Temple and Schur bounds for Cu₃Fe₂ as a cubane with a dangling site

Sites 1, 2, 3 are Cu²⁺ (s = 1/2); sites 4, 5 are Fe³⁺ (s = 5/2). H = Σ J Sᵢ·Sⱼ over 7 bonds (model values, cm⁻¹):
J = 60 on 1–4, 2–4, 3–4
J = 50 on 4–5
J = 45 on 1–2
J = 40 on 1–3, 2–3
Bound E(S), the lowest energy of total spin S, and find the ground state's spin.

Bounds are rounded outwards (lower ones down, upper ones up), and the squared elements w and the terms of Schur's sum are rounded up. Errors and differences come from the printed numbers.

With S(…) summing spins, H is H₀ = 45 S₁·S₂ + 40 S(1,2)·S₃ + 50 S(1,2,3,5)·S₄ plus V = 10 S₁·S₄ + 10 S₂·S₄ + 10 S₃·S₄. If S(1,2), S(1,2,3) and S(1,2,3,5) have spins a, b and c, H₀ has Kambe's levels ε = 2.5 a(a+1) + 20 b(b+1) − 25 c(c+1) + 25 S(S+1) − 267.5. Piece by piece,
  10 S₄·S(1,2,3) ≥ −10×(3/2)×(5/2 + 1) = −52.5
So V ≥ −52.5.

By Weyl, a sector's nth level is at least its nth ε − 52.5; ρ is this bound for n = 2. Its first Kambe state has ⟨H⟩ = η ≥ E, where each bond of V adds J × projection factors × the dot product of the groups it joins. V's squared elements w to other states follow from 6j symbols, and only nonzero ones are listed. Temple gives E ≥ η − Σw/(ρ − η) if η < ρ. The Schur complement gives E ≥ L if L < ρ and Σ w/(ε − 52.5 − L) ≤ η − L.

S = 3/2, 8 multiplets: (a, b, c) = (1, 3/2, 4) at ε = −593.75, (0, 1/2, 3) at −458.75, (1, 1/2, 3) at −453.75, (1, 3/2, 3) at −393.75, …
  η = −593.75 + 10×(1/8)×(−25/2) + 10×(1/8)×(−25/2) + 10×(1/8)×(−25/2) = −640.625, and ρ = −511.25.
  To (1, 3/2, 3) at −393.75: w = (10 + 10 + 10)²×225/1792 < 113.01
  Temple: E ≥ −640.625 − 113.01/129.375 ≥ −641.499.
  Schur: L = −641.205 works, as 113.01/194.955 ≤ 0.57968 ≤ 0.58.

S = 1/2, 6 multiplets: (a, b, c) = (0, 1/2, 3) at ε = −533.75, (1, 1/2, 3) at −528.75, (1, 3/2, 3) at −468.75, (0, 1/2, 2) at −383.75, …
  η = −533.75 + 0 + 0 + 10×(1/6)×(−10) = −6605/12, between −550.4167 and −550.4166, and ρ = −581.25.
  To (0, 1/2, 2) at −383.75: w = 10²×35/144 < 24.31
  Temple fails, as η ≥ ρ.
  Schur: L = −581.251 works, as 24.31/145.001 ≤ 0.1677 ≤ 30.8343. Only L < ρ stops L from rising, although V doesn't couple the first state to the second.

Diagonalization certifies −641.13457 ≤ E(3/2) ≤ −641.13456. Errors from that upper end, relative to η − E ≈ −640.625 + 641.13456 = 0.50956, with Schur and Ritz keeping the lowest Kambe states exactly:
  Weyl: ≥ −646.25 (1004%)
  Temple: ≥ −641.499 (72%)
  1 to 3 states: ≥ −641.205 (14%), ≤ −640.625 (100%)
  5 states: ≥ −641.13483 (0.053%), ≤ −641.1326 (0.38%)
  7 states: ≥ −641.13457 (<0.01%), ≤ −641.13455 (<0.01%)
Second-order perturbation theory, −640.625 − 113.01/200 ≈ −641.190, is too low by 11% of η − E.

For other spins Weyl gives E(5/2) ≥ −521.25 from (1, 3/2, 4), E(7/2) ≥ −346.25 from (1, 3/2, 4), E(9/2) ≥ −121.25 from (1, 3/2, 4), and no less for the rest. So S = 3/2 is lowest, by between −581.251 + 641.13456 = 59.88356 and −550.4166 + 641.13457 = 90.71797 cm⁻¹.